Barta's bound for the XXZ model on a 14-site fragment of the honeycomb lattice

For 14 spins 1/2, H = Σ (SᵢˣSⱼˣ + SᵢʸSⱼʸ + 2 SᵢᶻSⱼᶻ) over 15 bonds: 1–2, 1–4, 2–5, 3–6, 4–7, 5–6, 5–8, 7–8, 7–9, 8–10, 9–12, 10–11, 10–13, 11–14, 12–13. Bound the lowest energy E with total Sᶻ = 0, and the step from E to the lowest energy with Sᶻ = 1.

Bounds are rounded outwards (lower ones down, upper ones up) unless marked “about”, and the stars' minima are rounded down. Errors and the step's range come from the printed bounds.

Rotating the sublattice {1,3,5,7,10,12,14} by π about z (Marshall) makes every exchange element −1/2, so E ≥ min Hψ/ψ for any ψ > 0 on the 3432 configurations with 7 spins down. If a counts antiparallel bonds, ψ = 1 has Hψ/ψ = 7.5 − 1.5a. As a is at most 15 and averages 15×2×7×7/(14×13) = 105/13, −15 ≤ E ≤ −4.615.

Take ψ = tᵃ with t = 1.56. Exchanging an antiparallel bond's spins adds −½t^(the change in a) to the diagonal energy. The worst configuration at each a:
a | configurations | down spins of the worst | Hψ/ψ
15 | 2 | {2,4,6,8,9,11,13} | −7.5 − ½(2t⁻¹ + 4t⁻² + 6t⁻³ + 3t⁻⁴) ≥ −10.007
14 | 4 | {1,3,5,7,10,11,12} | −6.5 − ½(t + 2t⁻¹ + 5t⁻² + 4t⁻³ + 2t⁻⁴) ≥ −9.644
13 | 18 | {1,5,6,7,10,11,12} | −5.5 − ½(2t + 2t⁻¹ + 6t⁻² + 2t⁻³ + t⁻⁴) ≥ −9.282
12 | 92 | {2,4,6,8,9,10,11} | −4.5 − ½(t³ + t + 1 + t⁻¹ + 4t⁻² + 4t⁻³) ≥ −9.348
11 | 220 | {2,4,5,6,9,11,13} | −3.5 − ½(t⁴ + t + 1 + 5t⁻¹ + 3t⁻²) ≥ −9.961
10 | 444 | {1,3,7,8,10,11,12} | −2.5 − ½(t⁴ + 3t + 1 + 2t⁻¹ + 3t⁻²) ≥ −9.559
9 | 658 | {2,4,5,6,9,11,12} | −1.5 − ½(t⁴ + t² + 3t + 1 + 2t⁻¹ + t⁻²) ≥ −9.365
8 | 648 | {1,3,7…11} | −0.5 − ½(t⁴ + t³ + t² + 3t + 1 + t⁻²) ≥ −9.622
7 | 628 | {1,2,5,6,9,11,12} | 0.5 − ½(t⁴ + t³ + 2t² + 2t + t⁻¹) ≥ −8.674
6 | 440 | {1,3,4,7,8,10,13} | 1.5 − ½(t⁴ + 2t³ + 2t² + t) ≥ −8.472
5 | 196 | {1,2,5,8,10,12,13} | 2.5 − ½(t⁴ + 2t³ + 2t²) ≥ −6.692
4 | 68 | {3,5…9,12} | 3.5 − ½(t⁴ + 2t³ + t²) ≥ −4.475
3 | 14 | {1,2,4,7,9,12,13} | 4.5 − ½(t⁴ + 2t³) ≥ −2.258
So E ≥ −10.007. Raising t worsens the row a = 11, and lowering it a = 15. Numerically, those values of a hold 7.8% and 41% of the true state's weight.

For comparison, a star of d bonds with Sᶻ = m has its lowest level at −Δ/4 − ½√((d+1)²/4 + (Δ² − 1)m²) if |m| ≤ (d − 1)/2, where Δ = 2 is the zz coupling. Its polarized states, at Δd/4, lie higher. H is the sum of the stars of 2 and 3 bonds around {2,4,6,8,9,11,13}, with the minima −0.5 − ½√(1.5² + 3×0.5²) and −0.5 − ½√(2² + 3×1²), so E ≥ −6×1.367 − 1.823 = −10.025.

The eigenvector certifies −9.09969 ≤ E ≤ −9.09968. Barta's and Rayleigh's bounds, each optimized, with parameters counted after symmetry and errors relative to that upper end:
  tᵃ (1 parameter): −9.990 (9.8%) and −8.683 (4.6%)
  a factor per bond (8 parameters): −9.702 (6.6%) and −8.847 (2.8%)
  + pairs at distance 2 (19 parameters, 0.2 s): −9.529 (4.7%) and −8.937 (1.8%)
  + all pairs (41 parameters, 0.6 s): −9.298 (2.2%) and −9.063 (0.40%)
Rayleigh's best t is about 2.243, and at its unrounded value Barta's bound is about −28.6.

With 6 spins down, such functions give [−8.444, −8.061]. So by them alone the step lies between −8.444 + 9.063 = 0.619 and −8.061 + 9.298 = 1.237. That sector's eigenvector certifies [−8.12039, −8.12038], and the two eigenvectors narrow the difference to [0.97929, 0.97931].